Zero-point energy of ²⁰⁹Bi¹H from local energies

The ³Σ⁻ state of ²⁰⁹Bi¹H, not rotating and with electron spin ignored, is modelled in cm⁻¹ on the whole line by

H = −32.94 d²/dx² + V, V = 23970y² + 100y³ + 700y⁴, y = 1 − e⁻ˣ < 1.

Here x = 1.4(r − 1.809) for a bond length r in Å, and the reduced mass 1.003 u gives the kinetic coefficient K = 32.94. V was fitted to CCSD(T)/def2-TZVPP energies from 1.44 to 2.54 Å (rms error 9 cm⁻¹ about its unrounded minimum) and made to keep a single well outside that range; the rounded numbers define H.

Enclose the lowest eigenvalue E₀, and test the spectroscopic formulas for ²⁰⁹Bi¹H against it. All claims are about this model, not about experiment.

Bounds, including any figure marked "at least", are rounded outwards (lower ones down, upper ones up). Slacks and percentages come from the printed numbers.

Expanding, V = 23970(x² − 0.9958x³ + 0.6063x⁴ + …). Perturbation theory then gives levels Y₀₀ + ωₑ(v + ½) − ωₑxₑ(v + ½)², with ωₑ = 2√(32.94·23970) = 1777.1571, ωₑxₑ = 31.2920 and Dunham's constant Y₀₀ = 0.3434.

A Morse curve D(y − η)² has levels (2v + 1)√(KD)(1 − η) − K(v + ½)². With D = 23990 and η = −4×10⁻⁵, V minus that curve is about −3.838×10⁻⁵ − 1.919y − 20y² + 100y³ + 700y⁴, which is at least −0.23 (lowest at y = 0.101). So

E₀ ≥ √(32.94·23990)·1.00004 − 32.94/4 − 0.23 ≥ 880.51.

For A = d/dx + W(y), H = K A†A + U with U = V − KW² + K(1 − y)dW/dy, so E₀ ≥ min U. A linear W repeats the Morse comparison. A term wy² in W would cancel the 100y³ at w ≈ 0.0562, and keeps U bounded below for |w| < √(700/32.94) = 4.61. Take

W = −0.4979 + 26.99y + 0.057y²,
U ≈ 880.885 + 0.02115y − 27.36y² − 1.352y³ + 699.9y⁴.

U has minima 880.618 at y = −0.139 and 880.616 at y = 0.140, so E₀ ≥ 880.61. That removes 17% of the Morse bound's slack. It is still 0.48 under the best upper bound below, 881.088860. In an uncertified grid solution the discarded K⟨A†A⟩ accounts for 0.00072 cm⁻¹, and the rest is the mean of U above the bound.

From above, take φ = exp(−26.5x − 27e⁻ˣ). Integrating by parts, 54⟨yⁿ⁺¹⟩ = (1 − n)⟨yⁿ⟩ + n⟨yⁿ⁻¹⟩, so ⟨y⟩ = 0.01852, ⟨y²⟩ = 0.0185185185, ⟨y³⟩ = 0.00034294 and ⟨y⁴⟩ = 0.00101611. The kinetic energy is 32.94·26.5/2, and

E₀ ≤ ⟨H⟩ ≈ 436.455000 + 443.888889 + 0.034294 + 0.711274, at most 881.08946.

The local energy Hφ/φ ≈ 881.14 − 43.26y² + 100y³ + 700y⁴ has variance σ² = 2.3570. Also V ≥ 24000y² − 1, which puts E₁ above 2592. Temple's inequality, E₀ ≥ ⟨H⟩ − σ²/(E₁ − ⟨H⟩), then lowers ⟨H⟩ by 2.3570/(2592 − 881.08946) ≈ 0.001378, to E₀ ≥ 881.08807.

Now multiply φ by a polynomial F(y). Any positive ψ gives Barta's bound E₀ ≥ min Hψ/ψ, which is the factorization with W = −ψ′/ψ; a linear program chooses F for it. Temple's bound uses the F of lowest energy (Ritz's). Each slack is the distance below 881.088860, relative to the anharmonic shift |E₀ − ωₑ/2| = 7.49.

degree ≤ | Barta | slack | Temple | slack | Ritz (upper) | time
0 | 879.5 | 21% | 881.08807 | 0.011% | 881.08946 | 200 ms
2 | 880.56 | 7.1% | 881.08823 | 0.0084% | 881.08909 | 400 ms
4 | 880.57 | 6.9% | 881.088794 | 0.00088% | 881.088875 | 400 ms
6 | 881.061 | 0.37% | 881.088858 | 2.7×10⁻⁵% | 881.088860 | 700 ms
8 | 881.0871 | 0.023% | 881.088859 | 1.3×10⁻⁵% | 881.088860 | 1.2 s

Barta's certificate for degree ≤ 6 is F = 1 − 0.001534y + 0.00124y² − 0.0135y³ − 0.1096y⁴ − 0.0766y⁵. Its local energy dips to 881.0628 at y = −0.282, 881.0620 at y = −0.025 and 881.0621 at y = 0.199, while φ has an rms width of 0.13 in y. Sturm's theorem shows that neither F nor (H − 881.061)(Fφ)/φ has a root with y ≤ 1.

No Barta bound in the table passes Temple's for φ alone. For ²⁰⁹Bi¹H the best enclosure is 881.088859 ≤ E₀ ≤ 881.088860 cm⁻¹. Hence ωₑ/2 = 888.58 is too high by at least 7.4, ωₑ/2 − ωₑxₑ/4 = 880.756 is too low by at least 0.33 and ωₑ/2 − ωₑxₑ/4 + Y₀₀ = 881.0990 is too high by at least 0.010.

Gaps and ratios use the printed bounds unless stated. Intermediate decimals and uncertified values are each rounded from full precision. The final lower bound is the table's at degree 8, and the worked certificates are lower rungs.